Boundary terms in a cluster bound for the Hubbard model on the star lattice at n = 17/12

Spin-½ electrons move on an infinite two-dimensional lattice with sites A, B, C, D, E and F in each cell. Each cell's bonds, with the far end's cell offset in brackets, are of two types:
  α (in triangles): A–B, A–C, B–C, D–E, D–F, E–F, with t = 1
  β (between triangles): A–D, E–B(1,0), F–C(0,1), with t = 0.5
Each site has three bonds.

  H = −Σ_bonds t T_ij + Σ_sites U d_i,

with T_ij = Σ_σ (c†_iσ c_jσ + h.c.), n_i = n_i↑ + n_i↓ and d_i = n_i↑ n_i↓. Here U = 3. There are n = 17/12 electrons per site, or 17/2 per cell, and e is the ground-state energy per site.

Take the cluster A00 B00 C00 D00 E00 F00, with sites numbered 1 to 6 in that order. Sites are named by position, so B10 is site B of cell (1,0). Which equalities between the means of equivalent operators raise its lower bound on e most, once the weights of H's own terms are optimized?

Bounds are rounded outwards (lower ones down, upper ones up). Gaps and percentages come from the printed numbers.

Averaging a ground state over the lattice's symmetries keeps its energy and gives equivalent terms equal means. All sites are equivalent. So if a cluster operator h has the same total coefficient, for each type of term, as one cell of H − μ Σ n_i, then 6e − 8.5μ = ⟨h⟩, which is at least the lowest level λ of h over all sectors of particle number and Sᶻ. Each bound has its own best μ, and a cluster's means refer to a mixture of the lowest states of h with the right density. The cluster has the bonds α 12 13 23 45 46 56, β 14. Equal weights give
  h = −(T_12 + T_13 + T_23 + T_45 + T_46 + T_56) − 1.5 T_14 + 3(d_1 + d_2 + d_3 + d_4 + d_5 + d_6) − μ[(n_1 + n_2 + n_3 + n_4 + n_5 + n_6)],
and e ≥ 0.4313 at μ ≈ 3.93. The largest sector has 400 states. Some of the means that should agree are (uncertified)
  d_1 0.317, d_2 0.513;
  T_12 0.579, T_23 0.520;
  n_1 1.232, n_2 1.509.
The optimized weights, at μ = 3.93, round to
  h = −4.21(T_12 + T_13 + T_45 + T_46)/4 − 1.79(T_23 + T_56)/2 − 1.5 T_14 + 16.61(d_1 + d_4)/2 + 1.39(d_2 + d_3 + d_5 + d_6)/4 − 18.73(n_1 + n_4)/2 − 4.85(n_2 + n_3 + n_5 + n_6)/4.
With 0, 1, 2, … electrons the lowest levels are about 0.00, −11.11, −20.29, −24.05, −27.33, −28.74, −30.06, −30.23, −30.410, −30.411, −30.398, −30.35, −29.16. The proved minimum gives e ≥ [−30.4109 + 3.93 × 8.5]/6 ≥ 0.4990. A separate certificate, not shown, has less rounded coefficients, and its own minimum over all particle numbers gives 0.4993.

Upper bounds come from trial states. Uncorrelated sites, filled at random so as to minimize just the on-site terms, have energy 1.25. A Hartree–Fock state in a doubled cell (local spins up to 0.30, a net spin of 0.10 per site, densities that differ by up to 0.20 on equivalent sites) gives e ≤ 0.5855. Separate strips holding 8/9 of the bonds, in matrix-product states of bond dimension 50, give e ≤ 0.5838. A gap is the distance from a lower bound to 0.5838, relative to the energy 1.25 − 0.5838 = 0.6662 gained over the uncorrelated sites.

If operators O₁ and O₂ are equivalent in the lattice, a multiple of O₁ − O₂ may be added to h, and the best one forces ⟨O₁⟩ = ⟨O₂⟩. Below, operators are averaged over the permutations generated by (5 6), (2 3) and (1 4)(2 5)(3 6). We write S_i for the spin at i, X_ij = Σ_σ (c†_iσ c_jσ + h.c.) n_i,−σ and Y_ij = Σ_σ (c†_iσ c_jσ + h.c.)(n_i,−σ − n_j,−σ)². For the five types of operator whose means disagree most, among simple ones on up to three orbitals, imposing just the most violated relation gives
  Y_12 − Y_23, with mean 0.148: e ≥ 0.5056;
  X_23 − X_21, with mean 0.108: e ≥ 0.5057;
  n_1 S_2·S_3 − n_2 S_1·S_3, with mean 0.067: e ≥ 0.5047;
  n_1 d_2 − n_2 d_3, with mean 0.059: e ≥ 0.5050;
  n_1 n_2 − n_2 n_3, with mean 0.059: e ≥ 0.5048.
Each step below makes such trials and keeps the best, reoptimizing all coefficients. An arrow is a translation, and ~ another symmetry.
step | O₁ | O₂ | their sites | ⟨O₁⟩, ⟨O₂⟩ before | both after | lower bound | its rise as a share of the starting gap
1 | X_23 | X_21 | B00 C00 ~ B00 A00 | 0.580, 0.472 | 0.515 | 0.5057 | 7.6%
2 | X_23 | X_12 | B00 C00 ~ A00 B00 | 0.515, 0.498 | 0.507 | 0.5096 | 4.6%
3 | Y_23 | Y_12 | B00 C00 ~ A00 B00 | 0.122, 0.113 | 0.114 | 0.5102 | 0.7%
4 | S_2·S_3 | S_1·S_2 | B00 C00 ~ A00 B00 | 0.014, 0.007 | 0.009 | 0.5104 | 0.2%
5 | d_2 S_1·S_3 | d_1 S_2·S_3 | B00 A00 C00 ~ A00 B00 C00 | 0.025, 0.018 | 0.024 | 0.5111 | 0.8%
6 | n_2 T_13 | n_1 T_23 | B00 A00 C00 ~ A00 B00 C00 | 0.704, 0.697 | 0.702 | 0.5113 | 0.2%

At step 2 the largest mismatch, 0.030 between d_1 T_23 and d_2 T_13, would have gained 0.0015, against 0.0039 for the one kept.

Optimizing the weights of H's terms imposes 3 relations and gives 0.4993. Whole families, with P_ij = c†_i↑ c†_i↓ c_j↓ c_j↑ + h.c., S_ij = ½ c†_i σ c_j + h.c. (σ being the Pauli matrices) and R_kij = c†_k↑ c†_k↓ (c_i↓ c_j↑ + c_j↓ c_i↑) + h.c., add to that:
family | more relations | lower bound | share of that gap closed
+ X_ij | 2 | 0.5096 | 12%
+ S_i·S_j | 1 | 0.5068 | 8.9%
+ Y_ij | 1 | 0.5056 | 7.5%
+ n_i d_j | 2 | 0.5056 | 7.5%
+ n_i n_j | 1 | 0.5048 | 6.5%
+ n_k S_i·S_j | 1 | 0.5047 | 6.4%
+ d_i d_j | 1 | 0.5045 | 6.2%
+ P_ij | 1 | 0.5039 | 5.4%
+ d_k S_i·S_j | 1 | 0.5015 | 2.6%
+ d_k T_ij | 1 | 0.4999 | 0.7%
+ S_k·S_ij | 1 | 0.4998 | 0.6%
+ R_kij | 1 | 0.4996 | 0.4%
+ n_k T_ij | 1 | 0.4995 | 0.2%
+ the families on up to two orbitals together | 9 | 0.5109 | 14%
+ the families on up to three orbitals together | 15 | 0.5123 | 15%
The first eight families' largest mismatches at the optimized weights are X_23 0.580 against X_21 0.472; S_2·S_3 0.050 against S_1·S_2 −0.001; Y_12 0.144 against Y_23 −0.004; n_1 d_2 0.567 against n_2 d_3 0.508; n_1 n_2 1.950 against n_2 n_3 1.891; n_1 S_2·S_3 0.088 against n_2 S_1·S_3 0.021; d_1 d_2 0.143 against d_2 d_3 0.086; P_12 0.015 against P_23 −0.027.
The last row took 0.3 s from a warm start, and the six chosen relations reach 92% of its gain over their starting point.

The gap 0.0715 of the best bound splits among the terms of H by the difference of their uncertified means:
term | coefficient per site | mean in the bound | in the best trial state | part of the gap
d_i | 3 | 0.43845 | 0.42954 | −0.0267
T_ij on α bonds | −1 | 0.57073 | 0.57164 | −0.0009
T_ij on β bonds | −0.25 | 0.92883 | 0.53294 | 0.0990
These approximate parts add up to 0.0714.

Result: 0.5123 ≤ e ≤ 0.5838, a gap of 11%. The lower bound comes from adding the families on up to three orbitals together, by a separate certificate that is not shown.